A lower bound from overlapping impurity models for a C₁₂H₁₂ non-Kekulé diradical with one pentagon in the Hubbard model

The molecule is C₁₂H₁₂, with the SMILES [CH2]C([CH2])=C1C=CC(=CC=C)C1=C. Its 12 carbons, numbered in that order, have one π orbital each, and the 12 bonds are 1–2–3, 4–5–…–10, 11–12, 2–4, 4–11 and 7–11. The Hamiltonian is H = −t Σ hᵢⱼ + U Σ nᵢ↑nᵢ↓, where hᵢⱼ = Σσ (c†ᵢσ cⱼσ + h.c.) hops along a bond. Here t = 1 and U = 1.5, so energies are in units of t.

We bound E₀, the lowest energy of this finite lattice model with 12 π electrons, by writing H as small impurity models plus free electrons.

Bounds are rounded outwards (lower ones down, upper ones up). Gaps and their percentages come from the printed numbers.

The Hückel levels are −2.365, −1.742, −1.349, −1, −0.676, 0 (twice), 0.412, 1.257, 1.323, 1.954 and 2.186, so 12 free electrons leave an open shell, with two in the two orbitals at 0. The best determinant found, with Sᶻ = 1, gives −10.119 and a Lanczos vector of spin 1 over 853,776 determinants gives E₀ ≤ −10.542. The difference, 0.423, serves as the correlation energy.

Let P be the spin-summed density matrix of free electrons at a temperature τ. For τ = 0.3, the best of seven tried for single atoms, the chemical potential is −0.03 and the occupations, each rounded from its full value, are over 1.99, 1.99, 1.98, 1.92, 1.79, 0.95 (×2), 0.37, 0.03, 0.02 and under 0.01 (×2). In P, atom i is tied to just one other orbital, its bath fᵢ ∝ Σ Pᵢⱼcⱼ over j ≠ i. Since 1.5n↑n↓ = 0.75(n − 1)² + 0.75(n − 1), we take from H, for each atom, the two-orbital piece 0.75(nᵢ − 1)² − vΣσ(c†ᵢσfᵢσ + h.c.) + a(nᵢ − 1) + b(Σσ f†ᵢσfᵢσ − 1), with fᵢ normalized. What remains has no interaction, and the lowest energies of all the parts add up to a lower bound, although the fᵢ overlap. A piece's lowest energy is taken over all electron numbers. Below, fᵢ is row i of 100P, rounded and without its smallest entries, for the first of the equivalent atoms; v, a and b are tuned; and the slack is the piece's mean in the symmetry-averaged trial state less its bound.

atoms | fᵢ ∝ | v | a | b | energy ≥ | slack
1, 3 | 62c₂ − 12c₅ − 9c₁₁ + 4c₇ + 3c₃ + 3c₈ | 0.17 | −0.11 | −0.09 | −0.1313 | 0.090
2 | 62c₁ + 62c₃ + 41c₄ − 9c₁₂ − 8c₆ − 4c₇ + 3c₈ | 0.9 | 0.29 | 0.22 | −1.4646 | 0.041
4 | 58c₅ + 46c₁₁ + 41c₂ − 12c₇ − 8c₈ − 7c₆ + 5c₁₂ + 4c₉ + 4c₁₀ | 0.35 | −0.15 | −0.07 | −0.4206 | 0.110
5 | 64c₆ + 58c₄ − 15c₁₂ − 14c₈ − 12c₁ − 12c₃ − 9c₁₁ − 7c₇ + 7c₁₀ | 0.44 | −0.11 | −0.06 | −0.5822 | 0.044
6 | 64c₅ + 54c₇ − 14c₁₂ − 11c₉ − 11c₁₁ − 8c₂ − 7c₄ + 3c₈ | 0.36 | −0.16 | −0.1 | −0.4377 | 0.097
7 | 57c₈ + 54c₆ + 42c₁₁ − 18c₁₀ − 12c₄ − 7c₅ + 5c₁₂ + 4c₁ − 4c₂ + 4c₃ | 0.44 | 0.02 | 0.04 | −0.5817 | 0.050
8 | 57c₇ + 57c₉ − 14c₅ − 14c₁₂ − 8c₄ + 3c₁ + 3c₂ + 3c₃ + 3c₆ + 3c₁₀ + 3c₁₁ | 0.27 | −0.13 | −0.21 | −0.2902 | 0.095
9 | 75c₁₀ + 57c₈ − 11c₆ − 7c₁₁ + 4c₄ | 0.61 | 0 | −0.07 | −0.9024 | 0.031
10 | 75c₉ − 18c₇ + 7c₅ + 7c₁₂ + 4c₄ + 3c₈ | 0.22 | −0.1 | −0.14 | −0.2035 | 0.068
11 | 70c₁₂ + 46c₄ + 42c₇ − 11c₆ − 9c₁ − 9c₃ − 9c₅ − 7c₉ + 3c₈ | 0.66 | 0.1 | 0.07 | −0.9975 | 0.039
12 | 70c₁₁ − 15c₅ − 14c₆ − 14c₈ − 9c₂ + 7c₁₀ + 5c₄ + 5c₇ | 0.24 | −0.13 | −0.17 | −0.2372 | 0.073

The 12 pieces add up to at least −6.3802. H's one-body matrix less theirs has eigenvalues e = −1.3006, −0.6468, −0.2215, 0.0335, 0.0943, 0.0952, 0.0976, 0.1000, 0.2004, 0.5418, 1.0520 and 1.2140, and the remainder is Σ e(n − 1) over those orbitals. With 12 electrons Σ e(n − 1) is at least −5.152, so E₀ ≥ −5.152 − 6.3802 = −11.5322. The 12 pieces' slacks add up to 0.828, which is 84% of the 0.9902 between this and the upper bound.

With P unrounded, τ sets how far the baths reach. A piece can also be a bond with its baths (orthogonalized to it and each other), any one-body terms and tuned shares of U. Each bound is found and verified in about 0.4 s for atoms and 2.1 s for bonds, and gaps are shares of the correlation energy.

τ | neighbours' share of Σ Pᵢⱼ², i ≠ j | E₀ ≥ from 12 atoms | gap | E₀ ≥ from 12 bonds | gap
0.1 | 89% | −11.566 | 242% | −10.968 | 101%
0.2 | 91% | −11.524 | 232% | −10.942 | 95%
0.3 | 94% | −11.512 | 229% | −10.914 | 88%
0.5 | 97% | −11.596 | 249% | −10.900 | 85%
0.7 | 98% | −11.683 | 270% | −10.911 | 87%
1 | 99% | −11.797 | 297% | −10.938 | 94%
2 | 99.9% | −11.944 | 331% | −10.993 | 107%

Without baths, the bounds and gaps are −14.226 (871%) for atoms, −13.045 (592%) for bonds, −11.928 (328%) for triples and −11.170 (148%) for connected sets of four. At best, −10.900 ≤ E₀ ≤ −10.542. At other U, the best of those temperatures give:

U | best determinant | E₀ ≤ | τ | E₀ ≥ from atoms | gap | τ | E₀ ≥ from bonds | gap
0.5 | −12.8603 | −12.9093 | 0.2 | −13.2440 | 683% | 0.2 | −13.0180 | 222%
1 | −11.474 | −11.668 | 0.2 | −12.317 | 335% | 0.3 | −11.906 | 123%
2 | −8.825 | −9.530 | 0.3 | −10.794 | 179% | 0.7 | −9.978 | 64%
4 | −5.232 | −6.544 | 1 | −8.411 | 142% | 1 | −7.164 | 47%
8 | −2.718 | −3.745 | 2 | −5.411 | 162% | 2 | −4.253 | 49%